The best order of 6 unequal ions in a linear harmonic trap

6 classical particles move on the x axis: 2 of kind A (charge q = 1, trap energy 0.5x²), 1 of kind B (charge q = 4, trap energy 2x²), 2 of kind C (charge q = 6, trap energy 3x²) and 1 of kind D (charge q = 9, trap energy 4.5x²). A pair at distance r adds qq′/r. Find the order in the ground state, and enclose its energy E₀.

Bounds, including the cost of other orders, are rounded outwards (lower ones down, upper ones up) after allowing for numerical error, which can move even a round value, and the closest rival's energy is rounded down and its slack up. Percentages come from the printed bounds.

Clusters first. Write each trap energy as kx²/2. The k total 27, so Lagrange's identity bounds the trap energy below by Σ_pairs kk′r²/54, and each pair can be minimized alone.
pair | number | energy | best r | minimum
AA | 1 | (1/54)r² + 1/r | 3 | 0.5000
AB | 2 | (2/27)r² + 4/r | 3 | 2.0000
AC | 4 | (1/9)r² + 6/r | 3 | 3.0000
AD | 2 | (1/6)r² + 9/r | 3 | 4.5000
BC | 2 | (4/9)r² + 24/r | 3 | 12.0000
BD | 1 | (2/3)r² + 36/r | 3 | 18.0000
CC | 1 | (2/3)r² + 36/r | 3 | 18.0000
CD | 2 | r² + 54/r | 3 | 27.0000
So E₀ ≥ 139.49. The sum of a triple's three such pair energies has the minimum (certified as below) ABA 4.768 (×1), ACA 6.786 (×2), ADA 9.800 (×1), ACB 17.963 (×4), ADB 25.555 (×2), ACC 25.322 (×2), ADC 35.976 (×4), BCC 46.521 (×1), BDC 62.248 (×2), CDC 79.375 (×1). Each pair lies in 4 triples, and dividing the total by 4 gives E₀ ≥ 149.01. The 15 clusters of 4, divided by 6, give 157.57. The 6 clusters of 5, divided by 4, give 164.81.

In a fixed order each pair energy is convex in x′ − x, so it lies above its tangent at trial positions, a constant force qq′/r². The particles then decouple. With G the net force on one from the others, minimizing kx²/2 − Gx gives E ≥ E_trial − Σ (kx − G)²/(2k) for that whole order. Take ABCDCA at −4.08, −2.86, −1.32, 0.52, 2.47, 3.93. For each later particle, a row gives the distance, the pair energy and the force on that particle.
A₁ | 1.22, 3.2787, 2.687 | 2.76, 2.1739, 0.788 | 4.6, 1.9565, 0.425 | 6.55, 0.916, 0.14 | 8.01, 0.1248, 0.016
B₂ | 1.54, 15.5844, 10.12 | 3.38, 10.6509, 3.151 | 5.33, 4.5028, 0.845 | 6.79, 0.5891, 0.087
C₃ | 1.84, 29.3478, 15.95 | 3.79, 9.4987, 2.506 | 5.25, 1.1429, 0.218
D₄ | 1.95, 27.6923, 14.201 | 3.41, 2.6393, 0.774
C₅ | 1.46, 4.1096, 2.815
particle | G | kx | slack
A₁ | −4.056 | −4.08 | 0.00029
B₂ | −11.516 | −11.44 | 0.00072
C₃ | −7.766 | −7.92 | 0.0020
D₄ | 4.551 | 4.68 | 0.00092
C₅ | 14.877 | 14.82 | 0.00027
A₆ | 3.91 | 3.93 | 0.00020
The rows' pair energies sum to 8.4499 + 31.3272 + 39.9894 + 30.3316 + 4.1096, and the trap adds 57.1516. The minimum for ABCDCA is therefore in [171.3549, 171.3594].

trial for ABCDCA | lower | upper | gap/E₀
equal spacing 1.6 from −4.2, matched to the equilibrium | 157 | 175 | 11%
equilibrium rounded to 0.1 | 170.87 | 171.43 | 0.33%
equilibrium rounded to 0.01 | 171.3549 | 171.3594 | 0.0026%
equilibrium rounded to 0.001 | 171.358807 | 171.358859 | 3.0×10⁻⁵%
Measured from the final upper bound, the cluster bounds leave 19%, 13%, 8.0% and 3.8%.

The closest rival, AACDCB, taken at −4.14, −3.39, −2.15, −0.25, 1.61, 3.24, has the unbalanced forces −0.003, 0.022, −0.014, 0.152, −0.116, 0.019, so it can't go below its energy less its slack, 171.511 − 0.003 = 171.508. Certifying all 90 orders (up to reflection) at their equilibria, in interval arithmetic, took 0.1 s. The table has the lowest 14 and the highest two.
rank | order | spacings | E, at least
1 | ABCDCA | 1.22, 1.54, 1.84, 1.95, 1.46 | 171.358851
2 | AACDCB | 0.75, 1.24, 1.90, 1.85, 1.63 | 171.511
3 | ABDCCA | 1.23, 1.80, 1.83, 1.69, 1.44 | 171.519
4 | AACCDB | 0.75, 1.23, 1.64, 1.83, 1.90 | 172.013
5 | ACBDCA | 1.43, 1.47, 1.62, 1.95, 1.45 | 172.142
6 | ACDCAB | 1.46, 1.95, 1.83, 1.06, 0.97 | 172.254
7 | ACADCB | 1.44, 1.08, 1.23, 1.85, 1.63 | 172.268
8 | ACCDAB | 1.44, 1.69, 1.82, 1.29, 1.00 | 172.308
9 | AABDCC | 0.73, 1.04, 1.73, 1.83, 1.75 | 172.319
10 | AABCDC | 0.73, 1.02, 1.48, 1.82, 2.02 | 172.49
11 | AADCCB | 0.77, 1.49, 1.84, 1.60, 1.62 | 172.50
12 | ACDACB | 1.45, 1.94, 1.19, 1.02, 1.61 | 172.54
13 | AACDBC | 0.75, 1.24, 1.89, 1.63, 1.53 | 172.60
14 | ABCDAC | 1.21, 1.54, 1.83, 1.26, 1.12 | 172.64
89 | CBAACD | 1.46, 0.76, 0.46, 0.89, 1.86 | 178.50
90 | CCAABD | 1.69, 0.89, 0.45, 0.75, 1.62 | 178.64
The first equilibrium's energy is at most 171.358852. So 171.358851 ≤ E₀ ≤ 171.358852, and the ground state is ABCDCA. Any inequivalent order costs at least 0.15 more, about 0.088% of E₀.